Ising model on the bcc lattice, with J₁, J₂, J₃, J₅, J₆ and J₇

The infinite bcc lattice consists of the integer points (x, y, z) with all three coordinates even or all odd, with metric R² = x² + y² + z². Each site has a spin σ = ±1, and H = Σ J σᵢσⱼ, counting each pair once, with couplings labelled by symmetry class.

class | R² | example | pairs per site
1 | 3 | (0,0,0) to (1,1,1) | 4
2 | 4 | (0,0,0) to (2,0,0) | 3
3 | 8 | (0,0,0) to (2,2,0) | 6
5 | 12 | (0,0,0) to (2,2,2) | 4
6 | 16 | (0,0,0) to (4,0,0) | 3
7 | 19 | (0,0,0) to (3,3,1) | 12

Bound the ground-state energy per site, E₀, for (J₁, J₂, J₃, J₅, J₆, J₇) = (4, −3, 3, 4, −1, 1), (3, 1, 1, −1, 1, 1), (4, −3, −1, 1, −1, −1), (4, 3, −1, 1, 1, −1), (−12, −9, 7, 1, 1, 2) and (5, 2, 2, −1, −1, −1).

With spatial averages C = ⟨σᵢσⱼ⟩, the energy per site is E = 4J₁C₁ + 3J₂C₂ + 6J₃C₃ + 4J₅C₅ + 3J₆C₆ + 12J₇C₇. An inequality that holds in every state of a small cluster can be averaged over all the cluster's symmetry images. That makes it a linear constraint on these moments in any configuration, periodic or not. Below, a, b, c, … are the values on a cluster's sites, in order, and brackets give the classes of their pairs. Each step adds a constraint that the last optimum violates, and minimizes E again. The steps were picked from a wider search, with the final certificate known.

For (4, −3, 3, 4, −1, 1), E = 16C₁ − 9C₂ + 18C₃ + 16C₅ − 3C₆ + 12C₇. Term by term, E ≥ −74 at the moments (C₁, C₂, C₃, C₅, C₆, C₇) = (−1, 1, −1, −1, 1, −1).
On the triangle a (1,1,−1), b (0,0,0), c (3,3,1) [ab in class 1; ac in 5; bc in 7], ⟨(a+b+c)²⟩ = 3 + 2C₁ + 2C₅ + 2C₇ ≥ 1, as the sum is odd, so L₁ = 1 + C₁ + C₅ + C₇ ≥ 0. It was −2 at the last optimum; now linear programming gives E ≥ −50 at (−1, 1, −1, −1, 1, 1).
On the equilateral triangle a (2,0,0), b (0,2,0), c (0,0,2) [all pairs in class 3], (a+b+c)² ≥ 1 gives L₂ = 1 + 3C₃ ≥ 0. It was −2; now E ≥ −38 at (−1, 1, −1/3, −1, 1, 1).
On (0,0,0), (2,0,0), (0,2,0) [ab, ac in 2; bc in 3], (b+c−a)² ≥ 1 gives L₃ = 1 − 2C₂ + C₃ ≥ 0. It was −4/3; now E ≥ −32 at (−1, 1/3, −1/3, −1, 1, 1).
On (0,0,0), (1,1,1), (2,2,2) [ab, bc in 1; ac in 5], (a+b+c)² ≥ 1 gives L₄ = 1 + 2C₁ + C₅ ≥ 0. It was −2; now E ≥ −28 at (0, 1/3, −1/3, −1, 1, 0).
The certificate is E + 28 = 12L₁ + (9/2)L₂ + (9/2)L₃ + 2L₄ + 2(1 + C₅) + 3(1 − C₆), in which no term is negative. From above, a search of periodic cells suggests σ = −1 only where z ≡ 0, 1 mod 4 (4-site cell, B11 order). Per cell 8 of 16, 4 of 12, 16 of 24, 16 of 16, 0 of 12 and 24 of 48 pairs are antiparallel, which matches the optimum, so E₀ = −28.
Relative to the ordering energy (a uniformly random configuration’s energy minus this one’s), 28, the gap went 164%, 79%, 36%, 14%, 0, and dropping one constraint reopens it to 43% (L₁), 32% (L₂), 21% (L₃) or 14% (L₄). For general couplings the multipliers are 12J₇ on L₁, (J₂ + 4J₃)/2 on L₂, −3J₂/2 on L₃, 2J₁ − 6J₇ on L₄, 4J₅ − 2J₁ − 6J₇ on (1 + C₅) and −3J₆ on (1 − C₆). Varying J₇ alone, the proof holds for 0 ≤ J₇ ≤ 4/3.

For (3, 1, 1, −1, 1, 1), E = 12C₁ + 3C₂ + 6C₃ − 4C₅ + 3C₆ + 12C₇. With L₁ to L₄, E ≥ −36 at (−1, −1, −1/3, 1, −1, −1).
On (0,−2,0), (−2,0,0), (1,1,3) [ab in 3; ac, bc in 7], (a+b+c)² ≥ 1 gives L₅ = 1 + C₃ + 2C₇ ≥ 0. It was −4/3; now E ≥ −28 at (−1, −1, −1/3, 1, −1, −1/3).
On (0,0,0), (2,0,0), (1,1,1) [ac, bc in 1; ab in 2], (a+b+c)² ≥ 1 gives L₆ = 1 + 2C₁ + C₂ ≥ 0. It was −2; now E ≥ −22 at (−1, 1, 1, 1, −1, −1).
On (−2,0,0), (2,0,0), (0,2,2) [ac, bc in 5; ab in 6], (a+b−c)² ≥ 1 gives L₇ = 1 − 2C₅ + C₆ ≥ 0. It was −2; now E ≥ −16 at (−1, 1, 1, 1, 1, −1).
The certificate is E + 16 = 2L₁ + L₃ + 5L₅ + 5L₆ + 3L₇. Take σ = −1 only where x ≡ 0 mod 2 (2-site cell, B2 order). Per cell 8 of 8, 0 of 6, 0 of 12, 0 of 8, 0 of 6 and 24 of 24 pairs are antiparallel, which matches the optimum, so E₀ = −16.
Relative to the ordering energy, 16, the gap went 125%, 75%, 38%, 0, and dropping one constraint reopens it to 42% (L₅), 38% (L₆) or 38% (L₇). Dropping just L₁ or L₃ costs nothing. For general couplings the multipliers are 4J₅ + 6J₆ on L₁, (2J₁ − 3J₂ − 2J₅ − 3J₆)/2 on L₃, (3J₂ + 12J₃ + 2J₅ + 3J₆ − 2J₁)/2 on L₅, 2J₁ − 2J₅ − 3J₆ on L₆, 3J₆ on L₇ and 2J₁ − 3J₂ − 12J₃ − 6J₅ − 9J₆ + 12J₇ on (1 + C₇). Varying J₅ alone, the proof holds for −3/2 ≤ J₅ ≤ −1.

For (4, −3, −1, 1, −1, −1), E = 16C₁ − 9C₂ − 6C₃ + 4C₅ − 3C₆ − 12C₇. With L₁ to L₇, E ≥ −42 at (−1, 1, 1, 1, 1, 1).
On (0,0,0), (1,1,1), (3,3,1) [ab in 1; bc in 3; ac in 7], (a+b−c)² ≥ 1 gives L₈ = 1 + C₁ − C₃ − C₇ ≥ 0. It was −2; now E ≥ −47/2 at (0, 1/2, 0, −1, 1, 1).
On the sites of L₅, (a+b−c)² ≥ 1 gives L₉ = 1 + C₃ − 2C₇ ≥ 0. It was −1; now E ≥ −23 at (0, 2/3, 1/3, −1, 1, 2/3).
On (0,0,0), (2,2,0), (0,0,2) [ac in 2; ab in 3; bc in 5], (b+c−a)² ≥ 1 gives L₁₀ = 1 − C₂ − C₃ + C₅ ≥ 0. It was −1; now E ≥ −22 at (−1/3, 5/9, 1/9, −1/3, 1, 5/9).
On the tetrahedron a (1,1,1), b (1,−3,1), c (4,0,0), d (0,0,0) [da in 1; ab, cd in 6; bc in 7], one of a = b, b = c, c = d, d ≠ a must fail. Their failure rates obey 2(1 − C₆)/2 + (1 − C₇)/2 + (1 + C₁)/2 ≥ 1, or L₁₁ = 2 + C₁ − 2C₆ − C₇ ≥ 0. It was −8/9; now E ≥ −62/3 at (−1/3, 5/9, 1/9, −1/3, 5/9, 5/9).
The certificate is E + 62/3 = (23/6)L₃ + (8/3)L₄ + (55/6)L₈ + (2/3)L₉ + (4/3)L₁₀ + (3/2)L₁₁. Take σ = +1 only where z ≡ 0 mod 3 (3-site cell, C11b order). Per cell 8 of 12, 2 of 9, 8 of 18, 8 of 12, 2 of 9 and 8 of 36 pairs are antiparallel, which matches the optimum, so E₀ = −62/3.
Relative to the ordering energy, 62/3, the gap went 103%, 14%, 11%, 6.5%, 0, and dropping one constraint reopens it to 19% (L₃), 15% (L₄), 62% (L₈), 3.7% (L₉), 6.5% (L₁₀) or 6.5% (L₁₁). As C₃ = 1/9 + (1/9)L₃ + (2/9)L₄ − (4/9)L₈ + (2/9)L₉ − (2/9)L₁₀, any configuration within ε of E₀ has 1/9 − (1/6)ε ≤ C₃ ≤ 1/9 + (1/3)ε.

For (4, 3, −1, 1, 1, −1), E = 16C₁ + 9C₂ − 6C₃ + 4C₅ + 3C₆ − 12C₇. With L₁ to L₁₁, E ≥ −26 at (0, −1, 1/3, −1, −1, 2/3).
On (0,0,0), (3,3,1), (0,0,2) [ac in 2; ab, bc in 7], (a−b+c)² ≥ 1 gives L₁₂ = 1 + C₂ − 2C₇ ≥ 0. It was −4/3; now E ≥ −22 at (0, −1, 1, −1, −1, 0).
On the sites of L₇, (a+b+c)² ≥ 1 gives L₁₃ = 1 + 2C₅ + C₆ ≥ 0. It was −2; now E ≥ −18 at (0, −1, 1, 0, −1, 0).
On (−2,0,0), (0,0,0), (2,0,0) [ab, bc in 2; ac in 6], (a+b+c)² ≥ 1 gives L₁₄ = 1 + 2C₂ + C₆ ≥ 0. It was −2; now E ≥ −17 at (−1/2, 0, 0, 0, −1, 1/2).
On the tetrahedron a (3,1,1), b (0,0,4), c (0,0,0), d (4,0,0) [da in 1; bc, cd in 6; ab in 7], one of a = b, b ≠ c, c ≠ d, d ≠ a must fail. Their failure rates obey (1 − C₇)/2 + 2(1 + C₆)/2 + (1 + C₁)/2 ≥ 1, or L₁₅ = 2 + C₁ + 2C₆ − C₇ ≥ 0. It was −1; now E ≥ −84/5 at (−2/5, −1/5, 1/5, −1/5, −3/5, 2/5).
On a (1,1,−1), b (0,0,0), c (2,0,0), d (0,2,0), e (1,1,1) [ab, ac, ad, be, ce, de in 1; ae, bc, bd in 2; cd in 3], ⟨(a+b+c+d+e)²⟩ = 5 + 12C₁ + 6C₂ + 2C₃ ≥ 1, so L₁₆ = 2 + 6C₁ + 3C₂ + C₃ ≥ 0. It was −4/5; now E ≥ −16 at (0, −1, 1, −1, 1, 0).
The certificate is E + 16 = (3/2)L₆ + 7L₈ + (5/2)L₁₂ + 2L₁₃ + L₁₄ + L₁₆. Take σ = −1 only where x + y + z ≡ 0, 1 mod 4 (4-site cell, B32 order). Per cell 8 of 16, 12 of 12, 0 of 24, 16 of 16, 0 of 12 and 24 of 48 pairs are antiparallel, which matches the optimum, so E₀ = −16.
Relative to the ordering energy, 16, the gap went 63%, 38%, 13%, 6.3%, 5.0%, 0, and dropping one constraint reopens it to 35% (L₈), 17% (L₁₂), 3.7% (L₁₃), 13% (L₁₄) or 5.0% (L₁₆). Dropping just L₆ costs nothing. The simpler choice of σ = +1 only where z ≡ 0 mod 3 (3-site cell, C11b order) has moments (−1/3, 5/9, 1/9, −1/3, 5/9, 5/9), so the certificate's nonzero terms are L₆ = 8/9, L₁₂ = 4/9, L₁₃ = 8/9, L₁₄ = 8/3 and L₁₆ = 16/9, and it lies (3/2)·(8/9) + (5/2)·(4/9) + 2·(8/9) + 8/3 + 16/9 = 26/3 above the lower bound.

For (−12, −9, 7, 1, 1, 2), E = −48C₁ − 27C₂ + 42C₃ + 4C₅ + 3C₆ + 24C₇. With L₁ to L₁₆, E ≥ −82 at (1, 1/3, −1/3, 0, −1, −1/3).
On (0,0,0), (2,2,0), (1,1,1) [ac, bc in 1; ab in 3], (a+b−c)² ≥ 1 gives L₁₇ = 1 − 2C₁ + C₃ ≥ 0. It was −4/3; now E ≥ −55 at (2/3, 2/3, 1/3, 0, −1, −2/3).
On the sites of L₄, (a−b+c)² ≥ 1 gives L₁₈ = 1 − 2C₁ + C₅ ≥ 0. It was −1/3; now E ≥ −105/2 at (1/2, 1/2, 0, 0, −1, −1/2).
On the sites of L₁₄, (a−b+c)² ≥ 1 gives L₁₉ = 1 − 2C₂ + C₆ ≥ 0. It was −1; now E ≥ −50 at (1, 1, 1, 1, 1, −1).
On the sites of L₁, (b+c−a)² ≥ 1 gives L₂₀ = 1 − C₁ − C₅ + C₇ ≥ 0. It was −2; now E ≥ −99/2 at (1/2, 1/2, 0, 0, 0, −1/2).
On a (0,0,0), b (2,0,0), c (0,2,0), d (1,1,1), e (0,0,2) [ad, bd, cd, de in 1; ab, ac, ae in 2; bc, be, ce in 3], ⟨(b+c+e−a−d)²⟩ = 5 − 4C₁ − 6C₂ + 6C₃ ≥ 1, so L₂₁ = 2 − 2C₁ − 3C₂ + 3C₃ ≥ 0. It was −1/2; now E ≥ −46 at (1/2, 1/3, 0, 0, −1/3, −1/2).
On a (2,0,0), b (0,2,0), c (1,1,1), d (0,0,2), e (3,3,3), add these lines, whose means follow the arrows:
  −(ac + bc + cd) → −3C₁
  ab + ad + bd → 3C₃
  −ce → −C₅
  ae + be + de → 3C₇
Over 2⁵ states the least sum is −2, so L₂₂ = 2 − 3C₁ + 3C₃ − C₅ + 3C₇ ≥ 0. It was −1; now E ≥ −286/7 at (2/7, 3/7, −1/21, −3/7, −1/7, −10/21).
On the centred octahedron a (0,0,−2), b (0,−2,0), c (−2,0,0), d (0,0,0), e (2,0,0), f (0,2,0), g (0,0,2) [ad, bd, cd, de, df, dg in 2; ab, ac, ae, af, bc, be, bg, cf, cg, ef, eg, fg in 3; ag, bf, ce in 6], ⟨(a+b+c−3d+e+f+g)²⟩ = 15 − 36C₂ + 24C₃ + 6C₆ ≥ 1, so L₂₃ = 7 − 18C₂ + 12C₃ + 3C₆ ≥ 0. It was −12/7; now E ≥ −118/3 at (1/3, 5/9, 1/9, −1/3, 5/9, −5/9).
The certificate is E + 118/3 = L₅ + L₁₀ + (31/3)L₁₈ + (8/3)L₂₁ + (22/3)L₂₂ + L₂₃. Take σ = −1 only where z ≡ 0, 1, 2 mod 6 (6-site cell). Per cell 8 of 24, 4 of 18, 16 of 36, 16 of 24, 4 of 18 and 56 of 72 pairs are antiparallel, which matches the optimum, so E₀ = −118/3.
Relative to the ordering energy, 118/3, the gap went 108%, 40%, 33%, 27%, 26%, 17%, 3.9%, 0, and dropping one constraint reopens it to 0.68% (L₅), 13% (L₁₈), 1.7% (L₂₁), 17% (L₂₂) or 3.9% (L₂₃). Dropping just L₁₀ costs nothing. The simpler choice of σ = −1 only where x − z ≡ 0, 2 mod 8 (4-site cell) has moments (1/2, 1/3, 0, 0, −1/3, −1/6), so the certificate's nonzero terms are L₅ = 2/3 and L₁₀ = 2/3, and it lies 2/3 + 2/3 = 4/3 above the lower bound.

For (5, 2, 2, −1, −1, −1), E = 20C₁ + 6C₂ + 12C₃ − 4C₅ − 3C₆ − 12C₇. With L₁ to L₂₃, E ≥ −1483/75 at (−31/75, 61/225, −1/3, 61/75, 47/75, 1/3).
On the centred tetrahedron a (0,0,0), b (2,2,0), c (1,1,1), d (2,0,2), e (0,2,2) [ac, bc, cd, ce in 1; ab, ad, ae, bd, be, de in 3], ⟨(a+b+c+d+e)²⟩ = 5 + 8C₁ + 12C₃ ≥ 1, so L₂₄ = 1 + 2C₁ + 3C₃ ≥ 0. It was −62/75; now E ≥ −37/2 at (−1/2, 1/3, 0, 3/4, 1/2, 1/2).
On the sites of L₂₂, add:
  ac + bc + cd → 3C₁
  ab + ad + bd → 3C₃
  −ce → −C₅
  −(ae + be + de) → −3C₇
Over 2⁵ states the least sum is −2, so L₂₅ = 2 + 3C₁ + 3C₃ − C₅ − 3C₇ ≥ 0. It was −7/4; now E ≥ −133/9 at (1/9, −7/9, −1/3, 1, 1, 1/9).
On a (0,0,0), b (2,0,0), c (0,2,0), d (2,2,0), e (1,1,1) [ae, be, ce, de in 1; ab, ac, bd, cd in 2; ad, bc in 3], ⟨(a+b+c+d+e)²⟩ = 5 + 8C₁ + 8C₂ + 4C₃ ≥ 1, so L₂₆ = 1 + 2C₁ + 2C₂ + C₃ ≥ 0. It was −2/3; now E ≥ −1457/105 at (−16/105, −41/105, 3/35, 31/35, 27/35, 32/105).
On a (0,0,0), b (2,0,0), c (0,2,0), d (1,−1,1), e (−1,1,1), f (1,1,1), g (0,0,2), k (2,2,2) [ad, ae, af, bd, bf, ce, cf, dg, eg, fg, fk in 1; ab, ac, ag, df, ef in 2; bc, bg, bk, cg, ck, de, gk in 3; be, cd, dk, ek in a further class 4, with R² = 11; ak in 5], ⟨(2a+b+c+d+e+f+g−k)²⟩ = 11 + 24C₁ + 16C₂ + 2C₃ − 4C₅ ≥ 1, so L₂₇ = 5 + 12C₁ + 8C₂ + C₃ − 2C₅ ≥ 0. It was −172/105; now E ≥ −455/34 at (−3/17, −5/17, −1/17, 4/17, 25/34, 6/17).
On (0,0,0), (4,0,0), (1,3,1) [ac in 4; ab in 6; bc in 7], (a−b+c)² ≥ 1 gives 1 − C₆ − C₇ + C₄ ≥ 0. On a (1,1,−1), b (0,0,0), c (2,0,0), d (0,2,0), e (2,2,0), f (1,1,1), g (1,1,3) [ab, ac, ad, ae, bf, cf, df, ef in 1; af, bc, bd, ce, de, fg in 2; be, cd in 3; bg, cg, dg, eg in 4; ag in 6], ⟨(a+b+c+d+e+f−g)²⟩ = 7 + 16C₁ + 8C₂ + 4C₃ − 2C₆ − 8C₄ ≥ 1, so 3 + 8C₁ + 4C₂ + 2C₃ − C₆ − 4C₄ ≥ 0. Adding these two with weights 4 and 1 cancels C₄ and leaves L₂₈ = 7 + 8C₁ + 4C₂ + 2C₃ − 5C₆ − 4C₇ ≥ 0. It was −27/34; now E ≥ −13 at (−1/5, −1/5, −1/5, 2/5, 11/15, 2/15).
The certificate is E + 13 = (1/5)L₂₄ + (16/5)L₂₅ + (1/5)L₂₆ + (2/5)L₂₇ + (3/5)L₂₈. Take σ = −1 only where x − z ≡ 0 mod 4 (2-site cell). Per cell 4 of 8, 4 of 6, 8 of 12, 0 of 8, 0 of 6 and 12 of 24 pairs are antiparallel, and the moments are (0, −1/3, −1/3, 1, 1, 0), so E₀ = −13.
Relative to the ordering energy, 13, the gap went 52%, 42%, 14%, 6.7%, 2.9%, 0, and dropping one constraint reopens it to 0.68% (L₂₄), 41% (L₂₅), 0.56% (L₂₆), 3.3% (L₂₇) or 2.9% (L₂₈). The simpler choice of σ = +1 everywhere has moments (1, 1, 1, 1, 1, 1), so the certificate's nonzero terms are L₂₄ = 6, L₂₅ = 4, L₂₆ = 6, L₂₇ = 24 and L₂₈ = 12, and it lies (1/5)·6 + (16/5)·4 + (1/5)·6 + (2/5)·24 + (3/5)·12 = 32 above the lower bound.

The searches whose results were kept took 2 s.